Temple's bound for H₅⁴⁺ as an uneven chain

Nuclei 1–5, each of charge 1, are fixed on the z axis at 0, 0.8, 2, 3.2 and 4.4. An electron in ℝ³, at distances r₁, …, r₅ from them, has H = −½Δ − 1/r₁ − … − 1/r₅ in atomic units. We enclose its ground energy E from a trial function's mean ⟨H⟩ and variance σ².

Bounds are rounded outwards (lower ones down, upper ones up), and gaps come from the printed numbers. Each basis's ⟨H⟩ and Eckart's numerator are rounded up, and ρ and Eckart's denominator down.

The point group is C∞v, and no two sites are equivalent. The distances, which the sums use unrounded, are
site | to 1 | to 2 | to 3 | to 4 | to 5 | others' charge/distance, summed | ⟨H⟩ in its 1s orbital
1 | 0 | 0.8 | 2 | 3.2 | 4.4 | 2.29 | −2.31
2 | 0.8 | 0 | 1.2 | 2.4 | 3.6 | 2.78 | −2.64
3 | 2 | 1.2 | 0 | 1.2 | 2.4 | 2.58 | −2.71
4 | 3.2 | 2.4 | 1.2 | 0 | 1.2 | 2.40 | −2.55
5 | 4.4 | 3.6 | 2.4 | 1.2 | 0 | 1.76 | −2.08

The ground state has no node, so the group leaves it unchanged, and all trial functions below are invariant too. If ρ is at most the next level of that symmetry, then ⟨(H−E)(H−ρ)⟩ ≥ 0, so E ≥ ⟨H⟩ − σ²/(ρ − ⟨H⟩) once ⟨H⟩ < ρ. Birman–Schwinger with N Sturmian shells on each of the 5 sites and a bounded tail certifies these floors under the first three such levels:
N | lowest | second | third | time
2 | −3.65 | −3.32 | −2.92 | 30 ms
4 | −3.17 | −2.75 | −2.18 | 30 ms
6 | −3.11 | −2.65 | −2.05 | 40 ms
8 | −3.10 | −2.63 | −2.02 | 60 ms
12 | −3.09 | −2.62 | −2.00 | 0.2 s
20 | −3.084 | −2.614 | −1.994 | 1.5 s
So take ρ = −2.62.

As a first trial function u, add up
−e^(−0.25r₁²) + 4e^(−2r₁²);
2e^(−0.25r₂²) + 10e^(−2r₂²);
2e^(−0.25r₃²) + 10e^(−2r₃²);
6e^(−2r₄²);
e^(−2r₅²).
With T = −½Δ and V = T − H, normalized u has ⟨T⟩ = 1.181, ⟨V⟩ = 4.179, ‖Tu‖² = 4.01, 2⟨Tu,Vu⟩ = 13.92 and ⟨V²⟩ = 20.23. So ⟨H⟩ is in [−2.999, −2.998] and σ² = ‖Hu‖² − ⟨H⟩² ≈ 4.01 − 13.92 + 20.23 − 8.99, from unrounded integrals, is at most 1.33, which gives E ≥ −2.999 − 1.33/0.378 ≥ −6.52.

Now give each site Gaussians with exponents 0.05×2.5ʲ, j = 0–31 for s, 1–10 for p, 1–6 for d and 2–4 for f, and keep their combinations of that symmetry; the interval integrals take 10 s. Temple uses the Ritz vector, and Lehmann's bound is Temple's maximized over the basis, which grows in j or in angular momentum, whichever gives the smaller σ². The split is the percentage of σ² within 0.08 of a site, from 0.08 to 0.8, and beyond 0.8 (uncertified).
basis | size | ⟨H⟩ | σ² ≤ | split | Temple | Lehmann | its gap/(−E)
s, j≤3 | 20 | −3.007 | 1.01 | 37/53/10 | −5.62 | −5.40 | 78%
s, j≤6 | 35 | −3.080 | 0.463 | 85/15/<1 | −4.09 | −3.98 | 29%
s, j≤10 | 55 | −3.081 | 0.0959 | 86/13/1 | −3.29 | −3.28 | 6.5%
s, j≤15 | 80 | −3.0815 | 0.0219 | 42/53/5 | −3.129 | −3.125 | 1.4%
sp, j≤15 | 130 | −3.0823 | 0.0111 | 78/19/3 | −3.107 | −3.106 | 0.77%
sp, j≤20 | 155 | −3.08230 | 0.00335 | 28/62/10 | −3.0896 | −3.0892 | 0.22%
spd, j≤20 | 185 | −3.08244 | 0.000902 | 97/2/1 | −3.0844 | −3.0844 | 0.064%
spd, j≤25 | 210 | −3.082444 | 0.000112 | 81/14/5 | −3.08269 | −3.08268 | 0.0077%
spd, j≤31 | 240 | −3.0824444 | 2.85×10⁻⁵ | 24/55/21 | −3.082507 | −3.082502 | 0.0019%
spdf, j≤31 | 255 | −3.0824444 | 2.81×10⁻⁵ | 25/56/19 | −3.082506 | −3.082501 | 0.0018%
In the last row Temple's bound is 2.81×10⁻⁵/0.462 ≈ 6.1×10⁻⁵ under ⟨H⟩, and beats the Sturmian floor −3.084.

Raising the top exponent from 4.5×10⁶ to 4.4×10⁸ divides σ² by 8.1 and lifts Temple's bound by 0.0017, while the unrounded ⟨H⟩ moves by less than 10⁻⁹. A missing cusp costs variance in proportion to (charge × ψ)² at the site. The best ψ has |ψ| = 0.37 at {1}, |ψ| = 0.63 at {2}, |ψ| = 0.61 at {3}, |ψ| = 0.36 at {4} and |ψ| = 0.11 at {5}, which, counting every site, predicts shares of 13%, 38%, 36%, 12% and 1%; within 0.08 of the sites, the row spd, j≤20 has 13%, 38%, 36%, 12% and 1%.

Leaving out some of the 255 functions moves the two unrounded bounds as follows:
left out | ⟨H⟩ rises by | Lehmann falls by
j>10 | 6.6×10⁻⁶ | 0.17
exponents up to 0.125 | 3.8×10⁻⁶ | 3.8×10⁻⁵
p | 9.1×10⁻⁵ | 0.0048
d | 2.6×10⁻⁵ | 0.0013
f | 4.8×10⁻⁸ | 1.5×10⁻⁶
those on {1} | 0.0021 | 0.0046
those on {2} | 0.0073 | 0.014
those on {3} | 0.012 | 0.12
those on {4} | 0.0044 | 0.0036
those on {5} | 0.00041 | 0.00081

The second level's floor from N = 2, −3.32, is under E itself and can't serve as ρ. With ρ = −2.75 from N = 4, Temple's last gap would be 8.5×10⁻⁵ in place of 6.1×10⁻⁵. Lehmann's method with two levels under ρ = −2 gives E ≥ −3.082469. Its floor for the second level of this symmetry, with the second Ritz value, puts that level in [−2.612601, −2.612541], which is [0.469843, 0.469928] above E. By Eckart's inequality, at most (⟨H⟩ − E)/(ρ − E) ≤ 2.5×10⁻⁵/0.462 ≤ 5.5×10⁻⁵ of the last Ritz vector's squared norm lies outside the true state. Altogether −3.082469 ≤ E ≤ −3.0824444.